TM gap above band 4 of a hexagonal photonic crystal of round rods, with plane group p3

Light in the plane of an infinite crystal obeys −∇²E = (2πν)² εE, for the field perpendicular to the plane, where ν is 1 over the vacuum wavelength. The cell is spanned by two unit vectors 120° apart. With centres in fractional coordinates, ε = 9 in discs of radius 0.06 centred at (13/30, 1/3), (2/3, 0.1) and (0.9, 17/30); ε = 9 in a disc of radius 0.12 centred at (1/3, 2/3); and ε = 2 elsewhere. Bound max ν₄(k) and min ν₅(k) over the Brillouin zone.

Bounds, including that on |k|, are rounded outwards (lower ones down, upper ones up). So are the percentages that bound gap/midgap, which come from the printed bounds on ν.

Wave vectors are listed in the reciprocal basis, so exp(2πi G·r) is periodic for integers G = (h, j), and |G|² = (4/3)[h² + hj + j²]. The discs fill f = 3×π×0.06²/(√3/2) ≈ 0.03918 and π×0.12²/(√3/2) ≈ 0.05224 of the cell. So ε has mean 2.640 and Fourier coefficients 7 × Σ f F S, where F = 2J₁(x)/x at x = 2π|G| × radius, and S is the mean of exp(−2πi G·r) over the centres. These are the first few, with each entry calculated from unrounded values:

G | G² | x | F | S | coefficient
(1, 0) | 4/3 | 0.44, 0.87 | 0.976, 0.908 | −0.202 + 0.349i, −0.5 − 0.866i | −0.220 − 0.194i
(1, 1) | 4 | 0.75, 1.51 | 0.931, 0.741 | −0.256 + 0.594i, 1 | 0.206 + 0.152i
(2, 0) | 16/3 | 0.87, 1.74 | 0.908, 0.666 | 0.159 + 0.276i, −0.5 + 0.866i | −0.082 + 0.280i
(1, 2) | 28/3 | 1.15, 2.30 | 0.843, 0.468 | 0.819 − 0.018i, −0.5 + 0.866i | 0.104 + 0.144i
(2, 1) | 28/3 | 1.15, 2.30 | 0.843, 0.468 | −0.425 − 0.700i, −0.5 − 0.866i | −0.184 − 0.310i
(3, 0) | 12 | 1.31, 2.61 | 0.801, 0.358 | 0.127, 1 | 0.159
(2, 2) | 16 | 1.51, 3.02 | 0.741, 0.221 | −0.348 + 0.274i, 1 | 0.010 + 0.056i

Write [g] for a function's matrix in the kept plane waves. Ritz's method, with [ε], gives upper bounds. By Cauchy–Schwarz, multiplication by a positive g is at least the operator that is [1/g]⁻¹ on those waves and 0 on the rest. Apply that to g = c − ε, with a constant c > 9. The omitted waves then decouple and see ε = c. So replacing [ε] by c − [1/g]⁻¹ gives lower bounds, so long as each omitted wave has |k + G|² ≥ cν².

Symmetry and time reversal leave 1/6 of the zone, a triangle with corners Γ = (0, 0), K′ = (2/3, −1/3) and K = (1/3, 1/3). There |k| ≤ 0.667, so c = (least omitted |G| − 0.667)²/0.87², rounded down, serves up to ν = 0.87. Where a coarse search puts the edges:

waves | next G² | c | ν₄ at K′ | ν₅ at (1/12, 1/12) | time
13 | 16/3 | 3.56 | ≤ 0.745, no lower bound | ≤ 0.764, no lower bound | 4 ms
43 | 52/3 | 16.1 | [0.678, 0.717] | [0.733, 0.756] | 14 ms
121 | 48 | 51.7 | [0.7066, 0.7105] | [0.7495, 0.7518] | 77 ms
349 | 388/3 | 151 | [0.70900, 0.70969] | [0.75094, 0.75136] | 1.0 s

With 349 waves, the symmetry points and corners have:

k | vacuum ν² | ν₄ | ν₅
Γ | 0, 4/3 (×6) | [0.673, 0.675] | [0.773, 0.774]
M = (1/2, 0) | 1/3 (×2), 1 (×2), 7/3 (×4) | [0.628, 0.629] | [0.814, 0.816]
K′ | 4/9 (×3), 16/9 (×3) | [0.709, 0.710] | [0.819, 0.820]

The quadratic form is convex in k. So on a triangle, the top Ritz value in the centre's four lowest states is greatest at a corner, and bounds ν₄ from above. Five triangles give ν₄ ≤ 0.7520:

corners | its ν there
Γ, (1/3, −1/6), (1/6, 1/6) | 0.7157, 0.6976, 0.6991
(1/6, 1/6), (1/3, −1/6), K | 0.6927, 0.7268, 0.7520
(1/3, −1/6), (1/2, 0), (1/3, 1/12) | 0.7095, 0.6305, 0.6601
(1/3, −1/6), K′, (1/2, 0) | 0.6937, 0.7403, 0.6493
(1/3, 1/12), (1/2, 0), K | 0.6575, 0.6393, 0.7500

For ν₅, take the lower-bound form, replace it by its tangent in k at the centre, and add a large penalty, of rank four, on its own four lowest states there. The least eigenvalue is then at most ν₅², and concave in k, so it's least at a corner. Five triangles give ν₅ ≥ 0.7283:

corners | its ν there
Γ, (1/6, −1/12), (1/6, 1/6) | 0.7443, 0.7329, 0.7381
(1/6, −1/12), (1/3, −1/6), (1/6, 1/6) | 0.7354, 0.7438, 0.7288
(1/6, 1/6), (1/3, −1/6), (1/3, 1/12) | 0.7399, 0.7283, 0.7927
(1/6, 1/6), (1/3, 1/12), K | 0.7562, 0.7829, 0.8011
(1/3, −1/6), K′, K | 0.7308, 0.7646, 0.7290

Now bisect the worst cell repeatedly, each half keeping its parent's bound if that is better.

triangles | max ν₄ ≤ | min ν₅ ≥ | gap/midgap ≥ | time
1 + 1 | 0.7786 | 0.6671 | not proved | 0.2 s
5 + 5 | 0.7520 | 0.7283 | not proved | 1.6 s
20 + 20 | 0.7128 | 0.7416 | 3.9% | 8.4 s
80 + 80 | 0.7097 | 0.7506 | 5.6% | 37 s
80 + 240 | 0.7097 | 0.7508 | 5.6% | 84 s

So 0.7097 < ν < 0.7508 has no TM mode. Conversely ν₄ ≥ 0.7090 at K and ν₅ ≤ 0.75136 at (1/12, 1/12), which encloses both edges and limits the ratio to 5.9%. Before rounding, the cutoff's uncertainty in those two levels makes up 96% of the enclosures' combined width. Those two Ritz states hold 58% and 23% of their electric energy where ε = 9.

TE modes fill this gap: band 4 runs from below 0.678 at M = (1/2, 0) to above 0.856 at K′.

With 151 waves and other sizes:

radius | max ν₄ | min ν₅
0.045, 0.105 | [0.749, 0.755] | [0.773, 0.778]
0.055, 0.115 | [0.720, 0.726] | [0.757, 0.761]
0.065, 0.125 | [0.691, 0.696] | [0.739, 0.743]
0.075, 0.135 | [0.662, 0.667] | [0.719, 0.725]

Raising ε anywhere lowers every frequency, so 0.726 < ν < 0.739 stays free of TM modes even if each radius errs independently by up to 0.005.